Boundary terms in a cluster bound for the site-dependent Hubbard model on the square lattice at n = 1

Spin-½ electrons move on an infinite two-dimensional lattice with sites A and B in each cell. Each cell's bonds, with the far end's cell offset in brackets, are A–B, B–A(1,0), B–A(0,1), B–A(1,1). Each site has four bonds.

  H = −Σ_bonds t T_ij + Σ_sites (U/2) q_i²,

with T_ij = Σ_σ (c†_iσ c_jσ + h.c.) and q_i = n_i − 1. Here t = 1; U = −2 on A; U = 8 on B. There is n = 1 electron per site, and e is the ground-state energy per site.

Take the cluster A00 B00 A01 B01 A11, with sites numbered 1 to 5 in that order. Sites are named by position, so B10 is site B of cell (1,0). Which equalities between the means of equivalent operators raise its lower bound on e most, once the weights of H's own terms are optimized?

Bounds are rounded outwards (lower ones down, upper ones up). Gaps and percentages come from the printed numbers.

Averaging a ground state over the lattice's symmetries keeps its energy and gives equivalent terms equal means. So if a cluster operator h has the same total coefficient, for each type of term, as one cell of H, then 2e = ⟨h⟩, which is at least the lowest level λ of h over all sectors of particle number and Sᶻ. Particle–hole symmetry makes a chemical potential unnecessary. A cluster's means refer to the lowest state of h, or to a mixture if there are several. The cluster has the bonds 12 23 25 34 45. Equal weights give
  h = −0.8(T_12 + T_23 + T_25 + T_34 + T_45) − (1/3)(q_1² + q_3² + q_5²) + 2(q_2² + q_4²),
and e ≥ −1.7327. The largest sector has 100 states. Some of the means that should agree are (uncertified)
  q_1² 0.384, q_3² 0.635, q_5² 0.635;
  q_2² 0.329, q_4² 0.266;
  T_12 1.568, T_23 0.723, T_25 0.723, T_34 1.058, T_45 1.058.
The optimized weights round to
  h = −0.54 T_12 − 2.01(T_23 + T_25)/2 − 1.45(T_34 + T_45)/2 − 0.35 q_1² − 0.65(q_3² + q_5²)/2 + 2.73 q_2² + 1.27 q_4².
With 0, 1, 2, … electrons the lowest levels are about 3.00, −0.43, −2.55, −3.244, −3.247, −3.244, −3.247, −3.244, −2.55, −0.43, 3.00. The proved minimum gives e ≥ −3.2471/2 ≥ −1.6236. A separate certificate, not shown, has less rounded coefficients, and its own minimum over all particle numbers gives −1.6229.

Upper bounds come from trial states. Uncorrelated sites, filled at random so as to minimize just the on-site terms, have energy −0.5. A BCS state (on-site pair amplitudes up to 0.25, local spins up to 0.35, a net spin of 0.13 per site) gives e ≤ −1.0518. Separate strips holding 7/8 of the bonds, in matrix-product states of bond dimension 120, give e ≤ −1.0581. A gap is the distance from a lower bound to −1.0581, relative to the energy −0.5 + 1.0581 = 0.5581 gained over the uncorrelated sites.

If operators F and G are equivalent in the lattice, a multiple of F − G may be added to h, and the best one forces ⟨F⟩ = ⟨G⟩. We write S_i for the spin at i, P_ij = c†_i↑ c†_i↓ c_j↓ c_j↑ + h.c., X_ij = Σ_σ (c†_iσ c_jσ + h.c.)(n_i,−σ − ½), Y_ij = Σ_σ (c†_iσ c_jσ + h.c.)(n_i,−σ − n_j,−σ)², S_ij = ½ c†_i σ c_j + h.c. (σ being the Pauli matrices) and R_kij = c†_k↑ c†_k↓ (c_i↓ c_j↑ + c_j↓ c_i↑) + h.c. For the five types of operator whose means disagree most, among simple ones on up to three orbitals, imposing just the most violated relation gives
  X_31 − X_35, with mean 0.236: e ≥ −1.5985;
  q_5 T_13 − q_1 T_35, with mean 0.161: e ≥ −1.6229;
  R_513 − R_135, with mean 0.151: e ≥ −1.6221;
  q_3² T_25 − q_1² T_23, with mean 0.107: e ≥ −1.6120;
  P_35 − P_13, with mean 0.073: e ≥ −1.6229.
Each step below makes such trials and keeps the best, reoptimizing all coefficients. An arrow is a translation, and ~ another symmetry.
step | F | G | their sites | ⟨F⟩, ⟨G⟩ before | both after | lower bound | its rise as a share of the starting gap
1 | X_31 | X_35 | A01 A00 ~ A01 A11 | −0.048, −0.284 | −0.161 | −1.5985 | 4.3%
2 | S_3·S_4 | S_1·S_2 | A01 B01 → A00 B00 | −0.098, −0.177 | −0.136 | −1.5836 | 2.6%
3 | q_3² T_25 | q_1² T_23 | A01 B00 A11 ~ A00 B00 A01 | 0.654, 0.510 | 0.577 | −1.5768 | 1.2%
4 | S_4·S_35 | S_2·S_13 | B01 A01 A11 ~ B00 A00 A01 | −0.144, −0.316 | −0.255 | −1.5687 | 1.4%
5 | Y_34 | Y_25 | A01 B01 ~ B00 A11 | 0.610, 0.549 | 0.567 | −1.5669 | 0.3%
6 | q_5² T_12 | q_1² T_25 | A11 A00 B00 ~ A00 B00 A11 | 0.530, 0.492 | 0.507 | −1.5664 | 0.1%
7 | S_4·S_5 | S_2·S_5 | B01 A11 ~ B00 A11 | −0.105, −0.131 | −0.120 | −1.5647 | 0.3%
8 | Y_45 | Y_12 | B01 A11 ~ A00 B00 | 0.591, 0.554 | 0.563 | −1.5640 | 0.1%
9 | Y_23 | Y_25 | B00 A01 ~ B00 A11 | 0.585, 0.557 | 0.568 | −1.5631 | 0.2%
10 | S_5·S_13 | S_1·S_35 | A11 A00 A01 ~ A00 A01 A11 | 0.048, 0.018 | 0.041 | −1.5629 | 0.04%
11 | X_13 | X_53 | A00 A01 ~ A11 A01 | −0.100, −0.144 | −0.125 | −1.5623 | 0.1%
12 | q_3² T_12 | q_5² T_23 | A01 A00 B00 ~ A11 B00 A01 | 0.599, 0.576 | 0.584 | −1.5617 | 0.1%

At step 2 the largest mismatch, 0.235 between q_5 T_13 and q_1 T_35, would have gained almost nothing, against 0.0149 for the one kept.

Optimizing the weights of H's terms imposes 7 relations and gives −1.6229. Whole families add to that:
family | more relations | lower bound | share of that gap closed
+ q_k² S_i·S_j | 13 | −1.5905 | 5.7%
+ X_ij | 5 | −1.5908 | 5.7%
+ S_i·S_j | 5 | −1.5928 | 5.3%
+ q_k² T_ij | 9 | −1.5993 | 4.2%
+ q_i² q_j² | 5 | −1.6099 | 2.3%
+ S_k·S_ij | 4 | −1.6154 | 1.3%
+ R_kij | 4 | −1.6212 | 0.3%
+ P_ij | 5 | −1.6224 | 0.1%
+ q_k T_ij | 4 | −1.6226 | 0.1%
+ the families on up to two orbitals together | 29 | −1.5630 | 11%
+ the families on up to three orbitals together | 63 | −1.5559 | 12%
The first eight families' largest mismatches at the optimized weights are q_5² S_1·S_3 0.015 against q_1² S_3·S_5 −0.037; X_31 −0.048 against X_35 −0.284; S_1·S_3 0.015 against S_3·S_5 −0.055; q_3² T_25 0.717 against q_1² T_23 0.610; q_1² q_3² 0.411 against q_3² q_5² 0.358; S_1·S_35 0.030 against S_5·S_13 −0.015; R_513 −0.024 against R_135 −0.175; P_35 0.119 against P_13 0.046.
The families q_i q_j and Y_ij, with nine relations in all, gain next to nothing alone and have no row. The last row took 3 s from a warm start, and the twelve chosen relations reach 91% of its gain over their starting point.

The gap 0.4978 of the best bound splits among the terms of H by the difference of their uncertified means:
term | coefficient per site | mean in the bound | in the best trial state | part of the gap
q_i² on A | −0.5 | 0.5782 | 0.6206 | −0.021
q_i² on B | 2 | 0.2666 | 0.1963 | −0.141
T_ij | −2 | 0.9000 | 0.5702 | 0.660

Result: −1.5559 ≤ e ≤ −1.0581, a gap of 89%. The lower bound comes from adding the families on up to three orbitals together, by a separate certificate that is not shown. The best mean-field energy found, −1.0518, is too high by 0.0063 to 0.5041.